Exactly solvable pieces for the spin-3/2 Heisenberg model on a planar tiling (3².4²; 3.4⁴; 4⁴), J = (−2/3, 1, 3/4, 1/3)

Spins 3/2 sit on an infinite planar tiling with the polygons (3².4²; 3.4⁴; 4⁴) around its vertices. Its 2D cell has ten sites (A1 to A4, B1 to B4, C1, C2), and C1(0,1) is C1 shifted by (0,1) cells. Each cell's 22 bonds form four symmetry classes:
class 1, J₁ = −2/3: B1–B2, B3–B4 (making dimers)
class 2, J₂ = 1: A1–C1, A1–C2, A2–C1(0,1), A2–C2, A3–C1, A3–C2(−1,0), A4–C1(1,1), A4–C2 (making a connected net)
class 3, J₃ = 3/4: A1–B1, A2–B3, A3–B4(−1,−1), A4–B2(1,0) (making dimers)
class 4, J₄ = 1/3: A1–B3(0,−1), A1–B4(0,−1), A2–B1, A2–B2, A3–B1, A3–B2, A4–B3, A4–B4 (making squares)
H = Σ J Sᵢ·Sⱼ counts each bond once, with ħ = 1. Bound the ground-state energy per site, e.

Decimal bounds are rounded outwards (lower ones down, upper ones up). Gaps and percentages come from the printed numbers.

Let cₖ be the mean of ⟨S·S⟩ over class k. The classes have 1/5, 4/5, 2/5 and 4/5 bonds per site, so e = −(2/15)c₁ + (4/5)c₂ + (3/10)c₃ + (4/15)c₄. An operator inequality on a small piece, averaged over its symmetry copies, constrains c₁, c₂, c₃ and c₄ in any state. Minimizing e under such constraints gives a lower bound. A piece's sites are numbered as listed, and a sum of spins shares its letter with its quantum number.

Single bonds allow −15/4 ≤ c₁, c₂, c₃, c₄ ≤ 9/4, so e ≥ −217/40, with the optimum c = (9/4, −15/4, −15/4, −15/4).

Stars.
(a) On the three-arm star {A1, B1, C1, C2}, K = S₂+S₃+S₄ and T = S₁+K give S₁·K = (1/2)T(T+1) − (1/2)K(K+1) − 15/8, with minimum −33/4 at (K, T) = (9/2, 3) (next −27/4 at (7/2, 2), then −21/4 at (5/2, 1)). Its bonds 1–3, 1–4 (class 2) and 1–2 (class 3) give 2c₂ + c₃ ≥ −33/4, which the last optimum's −45/4 violates.
(b) On the four-arm star {C1, A1, A3, A2(0,−1), A4(−1,−1)}, K = S₂+S₃+S₄+S₅ and T = S₁+K give S₁·K = (1/2)T(T+1) − (1/2)K(K+1) − 15/8, with minimum −21/2 at (K, T) = (6, 9/2) (next −9 at (5, 7/2), then −15/2 at (4, 5/2)). Its four bonds of class 2 give 4c₂ ≥ −21/2, which the last optimum's −15 violates.
(c) The four-arm star {A1, B1, C1, C2, B3(0,−1)} has the levels of (b). Its bonds 1–3, 1–4 (class 2), 1–2 (class 3) and 1–5 (class 4) give 2c₂ + c₃ + c₄ ≥ −21/2, which the last optimum's −15 violates.
By c₁ ≤ 9/4, (a), (b) and (c), e = (2/15)(−c₁) + (1/30)(2c₂ + c₃) + (1/20)(4c₂) + (4/15)(2c₂ + c₃ + c₄) ≥ −3/10 − 11/40 − 21/40 − 14/5 = −39/10, now at c = (9/4, −21/8, −3, −9/4).

Simplices gain nothing, as c = (9/4, −21/8, −3, −9/4) still satisfies the one inequality kept for these pieces: c₁ + 2c₄ ≥ −21/4, from equal weights on the triangle {A3, B1, B2}.

Complete multipartite pieces.
(d) On the square {A1, A2, B1, C2} (opposite corners first), K = S₁+S₂, L = S₃+S₄ and T = K+L give K·L = (1/2)T(T+1) − (1/2)L(L+1) − (1/2)K(K+1), with minimum −12 at (K, L, T) = (3, 3, 0) (next −11 at (3, 3, 1)). Its bonds 1–4, 2–4 (class 2), 1–3 (class 3) and 2–3 (class 4) give 2c₂ + c₃ + c₄ ≥ −12, which the last optimum's −21/2 satisfies.
They gain nothing, as c = (9/4, −21/8, −3, −9/4) still satisfies both inequalities kept for these pieces. The other is 4c₄ ≥ −12, from equal weights on the square {A1, A4(0,−1), B3(0,−1), B4(0,−1)} (opposite corners first).

Pieces with weighted inner bonds gain nothing, as c = (9/4, −21/8, −3, −9/4) still satisfies all 69 inequalities kept for these pieces, which aren't listed here.

Trial states give upper bounds.
Put B1, B2, B3, B4, C1 and C2 down and A1, A2, A3 and A4 up in every cell. Then 0 of 2, 8 of 8, 4 of 4 and 8 of 8 bonds are antiparallel, so c = (9/4, −9/4, −9/4, −9/4) and e ≤ −27/8 = −3.375.
On each antiparallel bond, with i up and j down, now apply exp(−2iθ SˣᵢSʸⱼ), and write s = sin θ, u = cos θ. These gates commute, and a partner of spin S shortens a site's mean spin by u^(2S). Summing 2S over a site's partners gives m = 15 (A1, A2, A3, A4), 9 (B1, B2, B3, B4) and 12 (C1, C2). With g = uᵐ⁻¹, a gated bond's ⟨S·S⟩ is multiplied by gᵢgⱼ + s(gᵢ + gⱼ), and any other's by u^(2S) for each partner that its ends don't share:
  c₁ = (9/4)u⁶
  c₂ = −(9/4)u²⁵ − (9/4)su¹¹ − (9/4)su¹⁴
  c₃ = −(9/4)u²² − (9/4)su⁸ − (9/4)su¹⁴
  c₄ = −(9/4)u²² − (9/4)su⁸ − (9/4)su¹⁴
At s = 0.08, c ≈ (2.2071, −2.4223, −2.4441, −2.4441) and e ≤ −3.6171.

Each row keeps the pieces above it, except in the last column. Gaps run from the exact fractions above to the −3.6171 of the gated state, relative to its magnitude.
pieces added | inequalities kept for these pieces (the strongest for each left side) | e ≥ | gap | e ≥ from these and single bonds
single bonds | 8 | −5.4250 | 50% | −5.4250
stars | 18 | −3.9000 | 7.8% | −3.9000
simplices | 1 | −3.9000 | 7.8% | −5.4250
complete multipartite pieces | 2 | −3.9000 | 7.8% | −4.6250
pieces with weighted inner bonds | 69 | −3.9000 | 7.8% | −4.6250
The last column also rests on:
  c₁ + 4c₂ + 2c₃ + 4c₄ ≥ −93/4, from weights 2 (1–2, 1–3, 1–4, 1–5, 1–6) and 1 (5–6) on the 6-site piece {A1, B1, C1, C2, B3(0,−1), B4(0,−1)}
  for complete multipartite pieces, e = (2/15)(−c₁) + (4/15)c₂ + (1/30)c₃ + (4/15)(2c₂ + c₃ + c₄) ≥ −3/10 − 1 − 1/8 − 16/5 = −37/8
  for pieces with weighted inner bonds, e = (1/5)(−c₁) + (8/15)c₂ + (1/6)c₃ + (1/15)(c₁ + 4c₂ + 2c₃ + 4c₄) ≥ −9/20 − 2 − 5/8 − 31/20 = −37/8
Of the inequalities kept in all rows together, 83 aren't printed above, as no bound in the table needs them.

So −3.9000 ≤ e ≤ −3.6171. The gated state leaves slack 0.0429 in c₁ ≤ 9/4, 0.9613 in (a), 0.8108 in (b) and 0.7672 in (c). Multiplied by 2/15, 1/30, 1/20 and 4/15, that is 2%, 11%, 14% and 72% of the gap of 0.2829 (99% in all, owing to rounding). With e ≤ −3.6171, single bonds and the lettered inequalities force c₁ ≥ 0.128; −2.625 ≤ c₂ ≤ −1.490; c₃ ≤ −0.723; c₄ ≤ −1.189.

Varying J₄ alone also uses:
  c₃ + 2c₄ ≥ −33/4, from equal weights on the three-arm star {A1, B1, B3(0,−1), B4(0,−1)}
  c₂ + 2c₄ ≥ −33/4, from equal weights on the three-arm star {A1, C1, B3(0,−1), B4(0,−1)}
  2c₂ + 2c₄ ≥ −21/2, from equal weights on the four-arm star {A1, C1, C2, B3(0,−1), B4(0,−1)}
  2c₂ + c₃ + 2c₄ ≥ −51/4, from equal weights on the five-arm star {A1, B1, C1, C2, B3(0,−1), B4(0,−1)}
The bound is then a broken line:
J₄ | optimal c | e ≥
0 to 3/4 | (9/4, −21/8, −3, −9/4) | −33/10 − (9/5)J₄
3/4 to 1 | (9/4, −21/8, −9/4, −21/8) | −123/40 − (21/10)J₄
1 to 2 | (9/4, −9/4, −9/4, −3) | −111/40 − (12/5)J₄